Young-diagram inequalities for an SU(3) strip with four sites and one pentagon per cell

For each n ∈ ℤ, the sites aₙ, bₙ, cₙ and dₙ have three states (colours), P swaps two sites, and

H = Σₙ [P(aₙ, bₙ) + P(dₙ, aₙ₊₁) + P(aₙ, aₙ₊₁) + P(bₙ, cₙ) + P(cₙ, dₙ)].

Bound the ground-state energy per cell, e, in exact rationals.

Bounds and percentage ranges are rounded outwards (lower ends down, upper ends up), but values after ≈ are rounded to the nearest. The gap and percentages come from the printed bounds.

Averaged over n, let x = ⟨P(aₙ, bₙ) + P(dₙ, aₙ₊₁)⟩/2, y = ⟨P(aₙ, aₙ₊₁)⟩ and z = ⟨P(bₙ, cₙ) + P(cₙ, dₙ)⟩/2, so that e = 2x + y + 2z. A block here is two groups of sites, with one coupling inside each and one between them. The sum P(A) of all swaps in a group equals Σ(column − row) over the boxes of its Young diagram, which has at most three rows and is written by row lengths. The swaps across are P(A; B) = P(A ∪ B) − P(A) − P(B), and α⊗β → γ gives the diagrams of A, B and A ∪ B. A block's lowest level, averaged over its images under the lattice's symmetries, is a linear inequality on the means, and a linear program combines these.

Single bonds give x ≥ −1, y ≥ −1 and z ≥ −1, so e ≥ −2 − 1 − 2 = −5. Such blocks of three gain nothing in x, y and z alone.

Blocks of four sites:
- P(a₁, d₁, b₂; a₂) is least for [21]⊗[1] → [211], at −2 − 0 = −2, so 2x + y ≥ −2 (the last optimum had −3).
Then e = (2x + y) + 2z ≥ −2 − 2 = −4. An optimal point is x = −2/3, y = −2/3, z = −1. Such blocks of five or six gain nothing in x, y and z alone.

Bring in the uncoupled p = ⟨P(aₙ, cₙ) + P(cₙ, aₙ₊₁)⟩/2, which must cancel in the end:
- P(a₁, d₁, b₂, a₃; a₂) is least for [22]⊗[1] → [221], at −2 − 0 = −2, tied with [31]⊗[1] → [311], so x + y ≥ −1 (was −4/3).
- P(a₁, c₁; b₁, a₂) is least for [11]⊗[2] → [211], at −2 + 1 − 1 = −2, tied with [2]⊗[11] → [211] and [2]⊗[2] → [22], so x + y + z + p ≥ −2.
- 2P(a₁, c₁; b₁) − P(a₁, c₁) is least for [11]⊗[1] → [111], at 2(−3 + 1) − (−1) = −3, tied with [2]⊗[1] → [21], so 2x + 2z − p ≥ −3.
Then e = (1/2)(x + y) + (1/2)(x + y + z + p) + (1/2)(2x + 2z − p) + (1/2)z ≥ −1/2 − 1 − 3/2 − 1/2 = −7/2 = −3.5. An optimal point is x = −1/2, y = −1/2, z = −1, p = 0.

Bring in the uncoupled q = ⟨P(bₙ, dₙ)⟩, which must cancel in the end:
- P(a₁, c₁, d₁, b₂, a₃; a₂) is least for [32]⊗[1] → [321], at 0 − 2 = −2, tied with [41]⊗[1] → [411], so 2x + 2y + p ≥ −2.
- P(a₁, d₁; b₁, a₂) is least for [11]⊗[2] → [211], at −2 + 1 − 1 = −2, tied with [2]⊗[11] → [211] and [2]⊗[2] → [22], so 2x + y + q ≥ −2.
- 2P(b₁, d₁; c₁) − P(b₁, d₁) is least for [11]⊗[1] → [111], at 2(−3 + 1) − (−1) = −3, tied with [2]⊗[1] → [21], so 4z − q ≥ −3.
Then e = (1/3)(2x + 2y + p) + (1/3)(2x + y + q) + (1/3)(2x + 2z − p) + (1/3)(4z − q) ≥ −2/3 − 2/3 − 1 − 1 = −10/3 ≈ −3.3333. An optimal point is x = −13/18, y = −2/9, z = −5/6, p = −1/9, q = −1/3.

All two-group blocks of up to six among nine consecutive sites (ordered a₁, b₁, c₁, d₁, a₂, …), with 20 unknowns, stay at −10/3. The uncoupled p and q were picked with hindsight, by trying subsets of the means in this program's certificate.

From above, take products of antisymmetrized blocks. A swap is −1 inside one, and between blocks its mean is the chance of equal colours. Periods of 1, 2 and 3 cells were searched.
- Single sites, repeated every two cells: give colour 1 to a₁, c₁, b₂, colour 2 to b₁, d₁, c₂ and colour 3 to a₂, d₂. Then x = 0, y = 0 and z = 0, so e ≤ 0.
- Pairs, repeated every two cells: antisymmetrize b₁c₁ in colours {1, 2}, a₂b₂ in colours {1, 2} and c₂d₂ in colours {1, 2}; give colour 3 to a₁, d₁. Then x = (3×0 − 1)/4 = −1/4, y = 0 and z = (−2×1 + 1/2 + 0)/4 = −3/8, so e ≤ −5/4 = −1.25.
- Up to three sites, repeated every three cells: antisymmetrize a₁b₁c₁ in a singlet, d₁a₂b₂ in a singlet, c₂d₂a₃ in a singlet and b₃c₃d₃ in a singlet. Then x = (−4×1 + 2×1/3)/6 = −5/9, y = 1/3 and z = (−4×1 + 2×1/3)/6 = −5/9, so e ≤ −17/9 ≈ −1.8889.

Numerically, weighted clusters of 9 sites certify e ≥ −3.091 (0.5 s for the best cluster tried), and a matrix-product state of bond dimension 32 certifies e ≤ −2.842 (3 s). The gap between the rational bounds −10/3 and −17/9 is 1.44, about 32% of the best upper bound's depth below the infinite-temperature energy of 5/3. By the numerical bounds, the rational lower bound's own error is 16 to 35% of that gap.

The matrix-product state has x = −0.466, y = −0.260, z = −0.825, p = 0.192 and q = −0.373 (uncertified).